Li₃He¹⁰⁺ as a zigzag: a lower bound from the local energy, built term by term

An electron moves around these fixed nuclei, with positions (x, y, z) in bohr:
  1: charge 2 at (2.12, 0.73, 0)
  2: charge 3 at (1.07, −0.22, 0)
  3: charge 3 at (−0.33, 0.48, 0)
  4: charge 3 at (−1.38, −0.47, 0)
E is the ground-state energy. In atomic units, without the constant repulsion between the nuclei, H = −∇²/2 + V, where V is the sum over the nuclei of −(charge)/(distance from the nucleus). Write Δ for ∇².
A variational calculation with many Gaussians gives E ≈ −9.56 (computed). The task is to prove a lower bound without a basis set.

Terms that are alike share a coefficient, and are written as sums:
  Σ is over all the nuclei
  Σ_A is over nucleus 1
  Σ_B is over nucleus 2
  Σ_C is over nucleus 3
  Σ_D is over nucleus 4
  Σ_K is over the pair (1, 2), 1.4 apart
  Σ_L is over the pair (3, 4), 1.4 apart
  Σ_M is over the pair (2, 3), 1.6 apart
Inside a sum, a is the electron's distance from the first nucleus and b from the second. So |∇a| = 1 and Δa = 2/a, and c = ∇a·∇b is the cosine of the angle between the directions to the two nuclei. Also r² = x² + y² + z².

The local energy of φ = exp(−S) is
  W = Hφ/φ = V + ΔS/2 − |∇S|²/2.
For any state ψ, integration by parts gives ⟨ψ|H − W|ψ⟩ = ∫|∇ψ − ψ∇φ/φ|²/2 ≥ 0, so E ≥ inf W (Barta's inequality). Here S must be finite inside the region. It may have cusps, but no kink across a surface, which would add a delta function to W. W is concave in the coefficients of S, so optimizing them is a convex problem with one constraint for each configuration, and only a few constraints are active. Adding a multiple of f to S changes W at the rate Δf/2 − ∇S·∇f. It can raise the best bound by at most its coefficient times the sum of these rates, weighted by the active constraints' Lagrange multipliers. Limits are for ε → 0⁺. Where W diverges, the constraint is that its leading coefficient is not negative, and the rates are those of that coefficient. The rates use the printed coefficients. Multipliers and optimized values are only computed. The multipliers add up to 1, apart from those where W diverges, and negligible ones are left out. “Proved” means that W ≥ the bound was verified for all configurations by interval arithmetic on boxes, with 1/r as a coordinate far away, and with each pole bounded through its coefficient. Proved bounds are rounded down, and the gaps and their percentages come from the bounds and E as printed.

Start with S = α Σ_A(a) + β Σ_B(a) + γ Σ_C(a) + δ Σ_D(a), a product of orbitals on all the nuclei. W's poles at the nuclei must not be negative, so α ≥ 2, β ≥ 3, γ ≥ 3 and δ ≥ 3. But far away all the ∇a are parallel, so |∇S|² tends to at least 121, and the best bound is only −121/2. S needs each cusp only near its own nucleus.

Each new term comes from a scan of simple ones, with additive constants sized from the variational calculation. Every candidate in turn is added, with all the coefficients roughly optimized, and one is picked by how close its bound comes to the computed E, with a penalty for a long formula. The other candidates shown are sampled afterwards, favouring those that gain, but leaving out any that beat it or nearly tie. Pairs of the candidates shown are tried too, though some may be skipped. A pair is kept only if it looks clearly better than those tried that include the term picked and have no tiny coefficient. The search also tries dropping a term that it added earlier. These tries are reported only when they are adopted.

Round 1. About 370 candidates are tried for a term ηf, including these:
  f = Σ_L((a − b)²/(a + b)²), Δf = Σ_L(4(a − b)/(a(a + b)²) − 4(a − b)/(b(a + b)²) + 4(1 − c)/(a + b)² − 4(a − b)²/(a(a + b)³) − 4(a − b)²/(b(a + b)³) + 12(1 + c)(a − b)²/(a + b)⁴).
  f = Σ_A(√(0.5 + a²)), Δf = Σ_A(3/√(0.5 + a²) − a²/((0.5 + a²)√(0.5 + a²))).
  f = Σ_M((a − b)³), Δf = Σ_M(−6a²/b + 30a + 6b²/a − 30b − 12ac + 12bc).
  f = ln(Σ(exp(−2.5a))), for which, with m for the sum, ∇m = Σ((−2.5 exp(−2.5a))∇a), Δm = Σ((6.25 − 5/a) exp(−2.5a)) and Δf = Δm/m − |∇m|²/m².
  f = Σ_M(b/(1 + a)), Δf = Σ_M(2/(b(1 + a)) − 2b/(a(1 + a)²) − 2c/(1 + a)² + 2b/(1 + a)³).
  f = Σ_M(a/(1 + b)), Δf = Σ_M(2/(a(1 + b)) − 2a/(b(1 + b)²) − 2c/(1 + b)² + 2a/(1 + b)³).
With all the coefficients optimized again:
  f | best η | bound
  Σ_L((a − b)²/(a + b)²) | −1.9 | −33.3
  Σ_A(√(0.5 + a²)) | −0.26 | −57.6
  Σ_M((a − b)³) | no gain (meaning under about 1% of what is left to gain)
  ln(Σ(exp(−2.5a))) | −1.2 | −10.0
  Σ_M(b/(1 + a)) | −4.2 | −24.3
  Σ_M(a/(1 + b)) | −5.9 | −22.9
Keep ln(Σ(exp(−2.5a))), so that S = α Σ_A(a) + β Σ_B(a) + γ Σ_C(a) + δ Σ_D(a) + η ln(Σ(exp(−2.5a))).
With η = −1.23, δ = 0.2, γ = 0.1, β = 0.19 and α = 0.04, E ≥ −10.05 is proved, which leaves a gap of 0.49 to the computed E.
At the optimum, the active constraints are:
  (1) (−0.17, −0.16, 0), 0.66 from nucleus 3: multiplier 0.55
  (2) (−0.436, 0.666, 0), 0.21 from nucleus 3: multiplier 0.35
  (3) (1.36, −0.14, 0), 0.30 from nucleus 2: multiplier 0.1

Round 2. About 370 candidates are tried for a term ζf, including these:
  f = 1/Σ(1/(0.2 + a)), for which, with m for the sum, ∇m = Σ((−1/(0.2 + a)²)∇a), Δm = Σ(2/(0.2 + a)³ − 2/(a(0.2 + a)²)) and Δf = 2|∇m|²/m³ − Δm/m².
  f = ln(Σ_A(exp(−3a)) + Σ_B(exp(−3a)) + 0.7 Σ_C(exp(−3a)) + Σ_D(exp(−3a))).
  f = ln(Σ(1/(1 + a)⁴)), for which, with m for the sum, ∇m = Σ((−4/(1 + a)⁵)∇a), Δm = Σ(20/(1 + a)⁶ − 8/(a(1 + a)⁵)) and Δf = Δm/m − |∇m|²/m².
  f = ln(Σ_A(exp(−3a)) + Σ_B(exp(−3a)) + Σ_C(exp(−3a)) + 2 Σ_D(exp(−3a))).
With all the coefficients optimized again:
  f | rates at (1), (2), (3) | weighted sum | best ζ | bound
  1/Σ(1/(0.2 + a)) | −0.16, 0.16, −0.14 | −0.046 | −0.20 | −10.04
  ln(Σ_A(exp(−3a)) + Σ_B(exp(−3a)) + 0.7 Σ_C(exp(−3a)) + Σ_D(exp(−3a))) | 2.65, −3.47, −0.647 | 0.18 | 0.83 | −9.94
  ln(Σ(1/(1 + a)⁴)) | 2.0, −2.2, 0.66 | 0.40 | 0.045 | −10.03
  ln(Σ_A(exp(−3a)) + Σ_B(exp(−3a)) + Σ_C(exp(−3a)) + 2 Σ_D(exp(−3a))) | 2.6, −3.4, −0.62 | 0.18 | 0.51 | −9.96
Keep ln(Σ_A(exp(−3a)) + Σ_B(exp(−3a)) + 0.7 Σ_C(exp(−3a)) + Σ_D(exp(−3a))), so that S = α Σ_A(a) + β Σ_B(a) + γ Σ_C(a) + δ Σ_D(a) + η ln(Σ(exp(−2.5a))) + ζ ln(Σ_A(exp(−3a)) + Σ_B(exp(−3a)) + 0.7 Σ_C(exp(−3a)) + Σ_D(exp(−3a))).
With ζ = 0.8, η = −2.23, δ = 0.2, γ = 0.07, β = 0.07 and α = 0.15, E ≥ −9.95 is proved, which leaves a gap of 0.39.
At the optimum, the active constraints are:
  (1) (−0.23, 0.11, 0.33), 0.51 from nucleus 3: multiplier 0.37
  (2) (−0.52, 0.67, 0), 0.27 from nucleus 3: multiplier 0.29
  (3) (0.79, 0.22, 0), 0.52 from nucleus 2: multiplier 0.21
  (4) (1.25, −0.25, 0), 0.18 from nucleus 2: multiplier 0.13

Round 3. About 360 candidates are tried for a term κf, including these:
  f = ln(Σ_A(exp(−4a)) + 2 Σ_B(exp(−4a)) + Σ_C(exp(−4a)) + Σ_D(exp(−4a))).
  f = Σ_M((a − b)³).
  f = Σ_K(1/(0.2 + ab)), Δf = Σ_K(−2a/(b(0.2 + ab)²) − 2b/(a(0.2 + ab)²) − 2c/(0.2 + ab)² + 2a²/(0.2 + ab)³ + 2b²/(0.2 + ab)³ + 4abc/(0.2 + ab)³).
  f = ln(2 Σ_A(exp(−2.5a)) + Σ_B(exp(−2.5a)) + Σ_C(exp(−2.5a)) + Σ_D(exp(−2.5a))).
  f = ln(Σ_A(exp(−3a)) + Σ_B(exp(−3a)) + Σ_C(exp(−3a)) + 0.1 Σ_D(exp(−3a))).
The rates are left out, because not all their weighted sums are reliable.
With all the coefficients optimized again:
  f | best κ | bound
  ln(Σ_A(exp(−4a)) + 2 Σ_B(exp(−4a)) + Σ_C(exp(−4a)) + Σ_D(exp(−4a))) | −0.14 | −9.89
  Σ_M((a − b)³) | no gain
  Σ_K(1/(0.2 + ab)) | no gain
  ln(2 Σ_A(exp(−2.5a)) + Σ_B(exp(−2.5a)) + Σ_C(exp(−2.5a)) + Σ_D(exp(−2.5a))) | 1.3 | −9.87
  ln(Σ_A(exp(−3a)) + Σ_B(exp(−3a)) + Σ_C(exp(−3a)) + 0.1 Σ_D(exp(−3a))) | −0.34 | −9.90
Keep ln(2 Σ_A(exp(−2.5a)) + Σ_B(exp(−2.5a)) + Σ_C(exp(−2.5a)) + Σ_D(exp(−2.5a))), so that S = α Σ_A(a) + β Σ_B(a) + γ Σ_C(a) + δ Σ_D(a) + η ln(Σ(exp(−2.5a))) + ζ ln(Σ_A(exp(−3a)) + Σ_B(exp(−3a)) + 0.7 Σ_C(exp(−3a)) + Σ_D(exp(−3a))) + κ ln(2 Σ_A(exp(−2.5a)) + Σ_B(exp(−2.5a)) + Σ_C(exp(−2.5a)) + Σ_D(exp(−2.5a))).
With κ = 1.3, ζ = 1.3, η = −4.11, δ = 0.15, γ = 0.14, β = 0.07 and α = 0.1, E ≥ −9.88 is proved, which leaves a gap of 0.32.
At the optimum, the active constraints are:
  (1) (−0.27, 0.29, 0.34), 0.39 from nucleus 3: multiplier 0.6
  (2) (−0.48, 0.65, 0), 0.23 from nucleus 3: multiplier 0.24
  (3) (0.81, 0.4, 0.01), 0.67 from nucleus 2: multiplier 0.08
  (4) (1.21, −0.27, 0), 0.15 from nucleus 2: multiplier 0.05
  (5) (0.92, 0.81, 0), 1.0 from nucleus 2: multiplier 0.03

Round 4. About 350 candidates are tried for a term νf, including these:
  f = Σ_L(ln(0.5 + (a − b)²)), Δf = Σ_L(4(a − b)/(a(0.5 + (a − b)²)) − 4(a − b)/(b(0.5 + (a − b)²)) + 4(1 − c)/(0.5 + (a − b)²) + 8(a − b)²(c − 1)/(0.5 + (a − b)²)²).
  f = Σ_M(ab/(a + b)), Δf = Σ_M(2a/(b(a + b)) + 2b/(a(a + b)) + 2c/(a + b) − 2a(2 + c)/(a + b)² − 2b(2 + c)/(a + b)² + 4ab(1 + c)/(a + b)³).
  f = Σ_M(ln(a + b)), Δf = Σ_M(2/(a(a + b)) + 2/(b(a + b)) − 2(1 + c)/(a + b)²).
One more from the sample is left out, because its weighted sum of rates is unreliable.
With all the coefficients optimized again:
  f | rates at (1), (2), (3), (4), (5) | weighted sum | best ν | bound
  Σ_L(ln(0.5 + (a − b)²)) | 0.39, −1.9, −1.5, 0.14, −0.94 | −0.36 | −0.062 | −9.85
  Σ_M(ab/(a + b)) | −0.50, 0.56, −0.32, 2.5, −0.58 | −0.084 | −0.085 | −9.86
  Σ_M(ln(a + b)) | 0.034, −1.1, 0.20, −0.20, −0.83 | −0.26 | −0.23 | −9.82
Keep Σ_M(ln(a + b)), so that S = α Σ_A(a) + β Σ_B(a) + γ Σ_C(a) + δ Σ_D(a) + η ln(Σ(exp(−2.5a))) + ζ ln(Σ_A(exp(−3a)) + Σ_B(exp(−3a)) + 0.7 Σ_C(exp(−3a)) + Σ_D(exp(−3a))) + κ ln(2 Σ_A(exp(−2.5a)) + Σ_B(exp(−2.5a)) + Σ_C(exp(−2.5a)) + Σ_D(exp(−2.5a))) + ν Σ_M(ln(a + b)).
With ν = −0.2, κ = 1.2, ζ = 1.2, η = −3.88, δ = 0.14, γ = 0.27, β = 0.202 and α = 0.08, E ≥ −9.83 is proved, which leaves a gap of 0.27.
At the optimum, the active constraints are:
  (1) (−0.58, 0.69, 0), 0.33 from nucleus 3: multiplier 0.39
  (2) (−0.17, 0.16, 0), 0.36 from nucleus 3: multiplier 0.29
  (3) (0.64, 0.18, 0), 0.59 from nucleus 2: multiplier 0.18
  (4) (1.44, −0.2, 0), 0.37 from nucleus 2: multiplier 0.11
  (5) (0.91, 0.78, 0), 1.0 from nucleus 2: multiplier 0.03
  (6) (1.07 + ε, −0.22, 0), on nucleus 2: εW → β − 2.38η − 2.94ζ − 2.31κ + 0.639ν − 3 (to three digits), multiplier 0.22

Round 5. About 350 candidates are tried for a term τf, including these:
  f = Σ_A(1/(0.2 + a²)), Δf = Σ_A(8a²/(0.2 + a²)³ − 6/(0.2 + a²)²).
  f = x²/√(0.5 + r²), Δf = −7x²/((0.5 + r²)√(0.5 + r²)) + 3r²x²/((0.5 + r²)²√(0.5 + r²)) + 2/√(0.5 + r²).
  f = Σ_K((a − b)²/(a + b)²), Δf = Σ_K(4(a − b)/(a(a + b)²) − 4(a − b)/(b(a + b)²) + 4(1 − c)/(a + b)² − 4(a − b)²/(a(a + b)³) − 4(a − b)²/(b(a + b)³) + 12(1 + c)(a − b)²/(a + b)⁴).
  f = ln(Σ_A(exp(−4a)) + 2 Σ_B(exp(−4a)) + Σ_C(exp(−4a)) + Σ_D(exp(−4a))).
  f = Σ_A(1/(0.5 + a²)), Δf = Σ_A(8a²/(0.5 + a²)³ − 6/(0.5 + a²)²).
One more from the sample is left out, because its weighted sum of rates is unreliable.
With all the coefficients optimized again:
  f | rates at (1), (2), (3), (4), (5), (6) | weighted sum | best τ | bound
  Σ_A(1/(0.2 + a²)) | 0.24, −0.054, 0.038, −1.5, −0.41, 0 | −0.093 | −0.069 | −9.816
  x²/√(0.5 + r²) | −1.4, 1.6, 0.082, −3.8, −0.32, 0 | −0.49 | −0.028 | −9.809
  Σ_K((a − b)²/(a + b)²) | 0.15, −0.31, 0.26, 2.9, 0.52, −2.8 | −0.27 | no gain
  ln(Σ_A(exp(−4a)) + 2 Σ_B(exp(−4a)) + Σ_C(exp(−4a)) + Σ_D(exp(−4a))) | 0.98, −0.40, −1.3, 1.9, 5.2, −4.0 | −0.48 | −0.15 | −9.769
  Σ_A(1/(0.5 + a²)) | 0.22, −0.054, −0.010, −1.2, −0.43, 0 | −0.077 | −0.15 | −9.814
Keep ln(Σ_A(exp(−4a)) + 2 Σ_B(exp(−4a)) + Σ_C(exp(−4a)) + Σ_D(exp(−4a))), so that S = α Σ_A(a) + β Σ_B(a) + γ Σ_C(a) + δ Σ_D(a) + η ln(Σ(exp(−2.5a))) + ζ ln(Σ_A(exp(−3a)) + Σ_B(exp(−3a)) + 0.7 Σ_C(exp(−3a)) + Σ_D(exp(−3a))) + κ ln(2 Σ_A(exp(−2.5a)) + Σ_B(exp(−2.5a)) + Σ_C(exp(−2.5a)) + Σ_D(exp(−2.5a))) + ν Σ_M(ln(a + b)) + τ ln(Σ_A(exp(−4a)) + 2 Σ_B(exp(−4a)) + Σ_C(exp(−4a)) + Σ_D(exp(−4a))).
With τ = −0.15, ν = −0.3, κ = 0.9, ζ = 1.3, η = −3.45, δ = 0.14, γ = 0.3, β = 0.29 and α = 0.05, E ≥ −9.78 is proved, which leaves a gap of 0.22.

So far, S = 0.05 Σ_A(a) + 0.29 Σ_B(a) + 0.3 Σ_C(a) + 0.14 Σ_D(a) − 3.45 ln(Σ(exp(−2.5a))) + 1.3 ln(Σ_A(exp(−3a)) + Σ_B(exp(−3a)) + 0.7 Σ_C(exp(−3a)) + Σ_D(exp(−3a))) + 0.9 ln(2 Σ_A(exp(−2.5a)) + Σ_B(exp(−2.5a)) + Σ_C(exp(−2.5a)) + Σ_D(exp(−2.5a))) − 0.3 Σ_M(ln(a + b)) − 0.15 ln(Σ_A(exp(−4a)) + 2 Σ_B(exp(−4a)) + Σ_C(exp(−4a)) + Σ_D(exp(−4a)))
gives E ≥ −9.78. The gap is 2.3% of the binding energy, −E.

The search went further. Those steps are left out, as each gained little or was not proved, but they did lead to a better bound. The best one proved is E ≥ −9.755, which leaves a gap of 0.20, and comes from
  S = 0.104 Σ_A(a) + 0.26 Σ_B(a) + 0.277 Σ_C(a) + 0.17 Σ_D(a) − 3.46 ln(Σ(exp(−2.5a))) + 1.2 ln(Σ_A(exp(−3a)) + Σ_B(exp(−3a)) + 0.7 Σ_C(exp(−3a)) + Σ_D(exp(−3a))) + ln(2 Σ_A(exp(−2.5a)) + Σ_B(exp(−2.5a)) + Σ_C(exp(−2.5a)) + Σ_D(exp(−2.5a))) − 0.26 Σ_M(ln(a + b)) − 0.13 ln(Σ_A(exp(−4a)) + 2 Σ_B(exp(−4a)) + Σ_C(exp(−4a)) + Σ_D(exp(−4a))) − 0.1x²y²/(0.5 + r²)².